Random isotopes in a harmonic plane of coupled ladders: the zero-point energy

Atoms of mass 1 on the infinite plane of coupled ladders (a square lattice whose horizontal bonds are, column by column, rungs and links) have one displacement x each. A site has 2 leg bonds, 1 rung bond and 1 link bond. A bond costs ½K(x_i − x_j)², with K = 10 (leg), 5 (rung) and 1 (link), and each site has a tether 10x². Independently, with probability 1/2, each atom has its mass multiplied by 1/4.
Bound the quantum ground-state energy per atom, e, with ħ = 1.

Bounds and ranges, including those in percent, are rounded outwards (lower ends down, upper ends up). Gaps and other percentages come from the printed bounds.

Let ξ = 1 or 4 be the factor on an atom's inverse mass, so that ξ_k = ⟨ξᵏ⟩ = 5/2, 17/2, 65/2, 257/2. With D the force-constant matrix in mass-weighted coordinates, e = ½ tr √D per atom. This is 3.342768 to 3.342769 if every ξ = 1, and 6.685536 to 6.685537 if every ξ = 4. It is jointly concave in the ξ's and, as a trace norm, jointly convex in their square roots. By Jensen's inequality, the uniform crystal with ξ = 5/2 gives e ≤ 5.286, and that with ξ = 9/4 = ⟨√ξ⟩² gives e ≥ 5.014. The latter is also the energy of two pure domains, up to rounding.

At most μ₀ = 1 mode per atom can have ω > 0. The moments μ_k = tr Dᵏ per atom are sums over closed walks on the atoms. Staying has the weight 46/m, and stepping along a bond −K/m. Using one atom j times brings a factor ξ_j:
μ₁ = 46ξ₁ = 115
μ₂ = 2116ξ₂ + 226ξ₁² = 38797/2
μ₃ = 97336ξ₃ + 31188ξ₁ξ₂ = 3826165
μ₄ = 4477456ξ₄ + 1912864ξ₁ξ₃ + 977058ξ₂² + 60900ξ₁²ξ₂ + 10400ξ₁⁴ = 805007299

Now 2e sums ω over the modes, and μ_k sums ω²ᵏ. By Hölder's inequality, e ≤ ½√(μ₀μ₁) ≤ 5.3620 and e ≥ ½√(μ₁³/μ₂) ≥ 4.4272. Polynomials that are nonnegative for ω ≥ 0 and have no odd power beyond ω, summed over the modes, do better:
(ω − 7)²(ω − 14)²(ω² + 42ω + 539) = ω⁶ − 588ω⁴ + 180075ω² − 1815156ω + 5176556 ≥ 0, so 3630312e ≤ 5176556μ₀ + 180075μ₁ − 588μ₂ + μ₃, or e ≤ 5.0423.
ω(ω − 8)²(ω − 15)²(649ω³ + 29854ω² + 484681ω + 2920080) = 649ω⁸ − 389522ω⁶ + 82947529ω⁴ − 9139435200ω² + 42049152000ω ≥ 0, so 84098304000e ≥ 9139435200μ₁ − 82947529μ₂ + 389522μ₃ − 649μ₄, or e ≥ 4.8740.

Such polynomials with n double roots need the moments up to μ_2n, and the best roots are Gauss nodes. The moments are exact, from an expansion in the fluctuations of ξ with the listed number of terms.
n | μ_2n/μ_(2n−1) | terms | e ≥ | e ≤ | gap/upper bound | seconds from n − 1 to n
2 | 210 | 508 | 4.880 | 5.041 | 3.2% | 0.003
3 | 224 | 2818 | 4.9954 | 5.0215 | 0.52% | 0.006
4 | 232 | 14380 | 5.0115 | 5.0191 | 0.15% | 0.02
5 | 238 | 69600 | 5.01615 | 5.01846 | 0.046% | 0.1
6 | 243 | 330514 | 5.01789 | 5.01835 | 0.0092% | 0.7
7 | 247 | 1536372 | 5.018175 | 5.018325 | 0.0030% | 4
In all, 5.018175 ≤ e ≤ 5.018325.

The random mixture lies 0.080% to 0.084% above two pure domains, so zero-point motion strictly favours demixing. At other probabilities, with n = 6:
probability | μ₁ | μ₂ | e ≥ | e ≤ | excess over domains
0.1 | 59.8 | 5671.94 | 3.67804 | 3.67856 | 0.02% to 0.05%
0.25 | 80.5 | 10743.125 | 4.18097 | 4.18162 | 0.06% to 0.08%
0.75 | 149.5 | 28308.125 | 5.85264 | 5.85301 | 0.047% to 0.055%
0.9 | 170.2 | 33775.94 | 6.352667 | 6.352780 | 0.022% to 0.024%